Delsarte–Yudin bounds for 22 axes on ℝP² with the flat-topped repulsion exp(−(r/0.6)³)

N = 22 undirected axes in ℝ³ act as classical particles. Two at an angle θ have the distance r = sin θ. The energy E sums exp(−(r/0.6)³) over all 231 pairs, and E₀ is its minimum. Particles may coincide.

Bounds are rounded outwards (lower ones down, upper ones up). Gaps and the slack on the trial come from the printed bounds, and shares of the slack are rounded so that they add up.

Write exp(−(r/0.6)³) as f(t), with t = cos²θ. The zonal polynomials of ℝP² are P₁ = (3t − 1)/2, P₂ = (35t² − 30t + 3)/8, P₃ = (231t³ − 315t² + 105t − 5)/16, P₄ = (6435t⁴ − 12012t³ + 6930t² − 1260t + 35)/128, P₅ = (46189t⁵ − 109395t⁴ + 90090t³ − 30030t² + 3465t − 63)/256, … By the addition theorem, each structure factor S_k = 1 + (1/11) Σ_pairs P_k(t) is a sum of squares. For h = Σ c_k P_k,
E = 242 c₀ − 11 h(1) + Σ_pairs (f − h) + 11 Σ_(k≥1) c_k S_k,
so E₀ ≥ 242 c₀ − 11 h(1) if h ≤ f and c₁, c₂, … ≥ 0. Numerically f = 0.194 + 0.567 P₁ + 0.303 P₂ + 0.0217 P₃ − 0.0463 P₄ − 0.0257 P₅ − 0.00743 P₆ + … The negative P₄ term rules out h = f.

Linear programs find h, and interval arithmetic proves h ≤ f. The dual optimum (uncertified) gives a particle w partners at each contact point t, and its first negative S_k shows the least degree worth trying next.
degree | t (w) with w ≥ 0.01 | f(t) | lower bound | next S_k ≤ −0.002 (k ≤ 30) | seconds
1 | 0.302 (21) | 0.067 | 15.4 | S₂ = −6.5 | 0.04
2 | 0 (9.1), 0.526 (11.8), 1 (0.15) | 0.01, 0.221, 1 | 31.13 | S₃ = −4.1 | 0.02
3 | 0 (7.8), 0.429 (12), 1 (1.2) | 0.01, 0.136, 1 | 31.874 | S₅ = −0.89 | 0.03
5 | 0.007 (8.1), 0.437 (11.7), 1 (1.2) | 0.01, 0.141, 1 | 31.944 | – | 0.03

The best of 300 descents puts the particles on 11 sites, to within r = 0.02: 11 sites holding 2. Pairs of sites lie at t = 0.005 (×5), 0.006 (×10), 0.039 (×5), 0.113 (×5), 0.320 (×5), 0.415 (×5), 0.485 (×5), 0.499 (×10), 0.546 (×5). Its S_k start 0.00089, 0.0020, 0.052, 5.5, 1.9, 0.33. Its verified energy gives 31.944 ≤ E₀ ≤ 32.508. Random positions average 44.82, so the correlation energy (the amount that the upper bound saves) is 12.31. Relative to the correlation energy, the gap is 139% at degree 1, 11% at 2, 5.2% at 3 and 4.6% at 5.

A short certificate is exactly
h = 0.17713 + 0.5205 P₁ + 0.2725 P₂ + 0.0298 P₃,
with h ≤ f proved on 17 subintervals. It has h(1) = 0.99993 against f(1) = 1, so E₀ ≥ 31.866. Its slack on the trial is 0.642. From unrounded values, the S_k supply 4.4% of that, including S₃ (2.7%). The table shares out the rest, assigning the trial's pairs to the nearest local minimum of f − h.
t | P₁, P₂, P₃ | f | h | pairs | share of slack
0 | −0.5, 0.375, −0.313 | 0.00976 | 0.00976 | 100 | 42.8%
0.428 | 0.142, −0.429, 0.022 | 0.13496 | 0.13490 | 120 | 52.7%
1 | 1, 1, 1 | 1.00000 | 0.99993 | 11 | 0.1%

The same h gives E₀ ≥ 0.088565N² − 0.499965N for every N.
N | lower | trial's sites × occupancy | upper
20 | 25.426 | 10×2 | 25.841
21 | 28.557 | 10×2 + 1×1 | 29.081
22 | 31.866 | 11×2 | 32.508
23 | 35.351 | 3×3 + 7×2 | 36.142
24 | 39.014 | 4×3 + 6×2 | 39.850

Must particles come close? If all pairs have r ≥ r₀, h ≤ f is only needed there, and degree 30 gives E ≥ 32.025 for r₀ = 0.05, E ≥ 32.294 for r₀ = 0.1 and E ≥ 33.130 for r₀ = 0.2. The last exceeds the upper bound, so every ground state has a pair with r < 0.2.